Band bottom of a hexagonal array of dots and antidots with space group P6̄

A particle in the infinite continuum has H = −∇²/(4π²) + V. The cell is spanned by two unit vectors 120° apart and a perpendicular one of length 1. With centres in fractional coordinates, V = −1.5 in balls of radius 0.1 centred at (1/3, 2/3, 1/4) and (1/3, 2/3, 3/4); V = 1.5 in balls of radius 0.14 centred at (0, 0.3, 0), (0.3, 0, 0) and (0.7, 0.7, 0); and V = 0 elsewhere. Bound its least energy E₀.

Bounds are rounded outwards (lower ones down, upper ones up), and each term in a sum's upper bound is rounded up. Percentage widths come from the printed numbers.

The balls fill f = 2×(4π/3)×0.1³/(√3/2) ≈ 0.009674 and 3×(4π/3)×0.14³/(√3/2) ≈ 0.0398165 of the cell. So ⟨V⟩ ≈ 0.045214, its variance is σ² ≈ 0.1093, and −1.5 ≤ E₀ ≤ 0.0453. Wave vectors are listed in the reciprocal basis, so exp(2πi G·r) is periodic for integers G = (h, j, l), and |G|² = (4/3)[h² + hj + j² + 0.75l²]. The ground state is periodic, and every wave but the constant has kinetic energy t = |G|² ≥ 1. Temple's bound fails, since 1 − 1.5 doesn't exceed ⟨V⟩. Capping all those t at 1 lowers H to 1 + V minus the projector on the constant. So E is a lower bound if 1 + V − E is positive, with harmonic mean at least 1. At E = −0.5266 that mean is 1/(0.009674/0.0266 + 0.0398165/3.0266 + 0.9505095/1.5266) ≈ 1.00053.

The Fourier coefficients are V(G) = Σ V f F S, where F = 3(sin x − x cos x)/x³ at x = 2π|G| × radius, and S is the mean of exp(−2πi G·r) over the centres. Let w sum |V(G)|² over a set of equivalent G, so that by Parseval the w total σ². Off the constant, H ≥ t − 1.5, so by the Schur complement any E below −0.5 with Σ w/(t − 1.5 − E) ≤ ⟨V⟩ − E is a lower bound. Try E = −0.5116, with F and w calculated from unrounded values:

G | count | t | x | F | S | w | w/(t − 0.9884) ≤
(0, 0, 1) | 2 | 1 | 0.63, 0.88 | 0.961, 0.925 | 0, 1 | 0.00610055 | 0.52591
(1, 0, 0) | 6 | 4/3 | 0.73, 1.02 | 0.948, 0.901 | −0.5 − 0.866i, 0.127 | 0.00198 | 0.00575
(1, 0, 1) | 12 | 7/3 | 0.96, 1.34 | 0.911, 0.831 | 0, 0.127 | 0.000479 | 0.00036
(1, 1, 0) | 6 | 4 | 1.26, 1.76 | 0.851, 0.723 | 1, −0.476 − 0.830i | 0.01419 | 0.00472
(0, 0, 2) | 2 | 4 | 1.26, 1.76 | 0.851, 0.723 | −1, 1 | 0.006164 | 0.00205
(1, 1, 1) | 12 | 5 | 1.40, 1.97 | 0.816, 0.663 | 0, −0.476 − 0.830i | 0.01721 | 0.00430
(2, 0, 0) | 6 | 16/3 | 1.45, 2.03 | 0.805, 0.644 | −0.5 + 0.866i, −0.206 | 0.000640 | 0.00015
(1, 0, 2) | 12 | 16/3 | 1.45, 2.03 | 0.805, 0.644 | 0.5 + 0.866i, 0.127 | 0.00124 | 0.00029

The remaining 0.0613, or 56% of σ², has t ≥ 19/3 and adds at most 0.01147. The total, 0.55500, is under ⟨V⟩ − E ≥ 0.55681, so E₀ ≥ −0.5116, which beats −0.5266.

Now keep all waves below t = Λ, and write [g] for a function's matrix in them. Schur's bound subtracts ([V²] − [V]²)/(Λ − 1.5 − E) from [V]. Capping the kinetic energy at Λ replaces [V] by [1/(Λ + V − E)]⁻¹ − Λ + E, since a positive g is at least [1/g]⁻¹. Either way, E is a lower bound if t plus that matrix has no eigenvalue below E.

waves | Λ | Ritz (upper) | Schur | capped | width/(⟨V⟩ − E₀) | time
1 | 1 | 0.05 | −0.66 | −0.53 | 3407% | 4 ms
21 | 4 | 0.038 | 0.000 | 0.015 | 135% | 4 ms
59 | 19/3 | 0.0308 | 0.0199 | 0.0223 | 50% | 10 ms
145 | 12 | 0.0295 | 0.0256 | 0.0260 | 21% | 50 ms
405 | 25 | 0.02838 | 0.02737 | 0.02745 | 5.5% | 0.6 s
1057 | 44 | 0.02819 | 0.02777 | 0.02779 | 2.3% | 13 s

So 0.02779 ≤ E₀ ≤ 0.02819. The table's percentages take ⟨V⟩ − E₀ as 0.017024. From 145 waves on, the width falls about as Λ^−1.7. The Ritz state has kinetic energy 0.015, and 1.5% and 2.4% of its weight in the two sets of balls, which fill 0.97% and 4.0%.

Second-order perturbation theory has Σw/t ≈ 0.00610 + 0.00149 + 0.00021 + 0.00355 + 0.00154 + 0.00344 + 0.00012 + 0.00023, plus at most 0.00968. Its energy, in [0.0188, 0.0286], isn't placed on either side of E₀ by these bounds.

At other strengths:

V scaled by | ⟨V⟩ | capped, one wave | E₀ from 405 waves
−1 | −0.0452 | −0.5990 | [−0.0717, −0.0702]
0.25 | 0.0113 | 0.0050 | [0.01006, 0.01013]
1 | 0.0452 | −0.5266 | [0.02745, 0.02838]
4 | 0.1809 | −5.0116 | [−0.116, −0.072]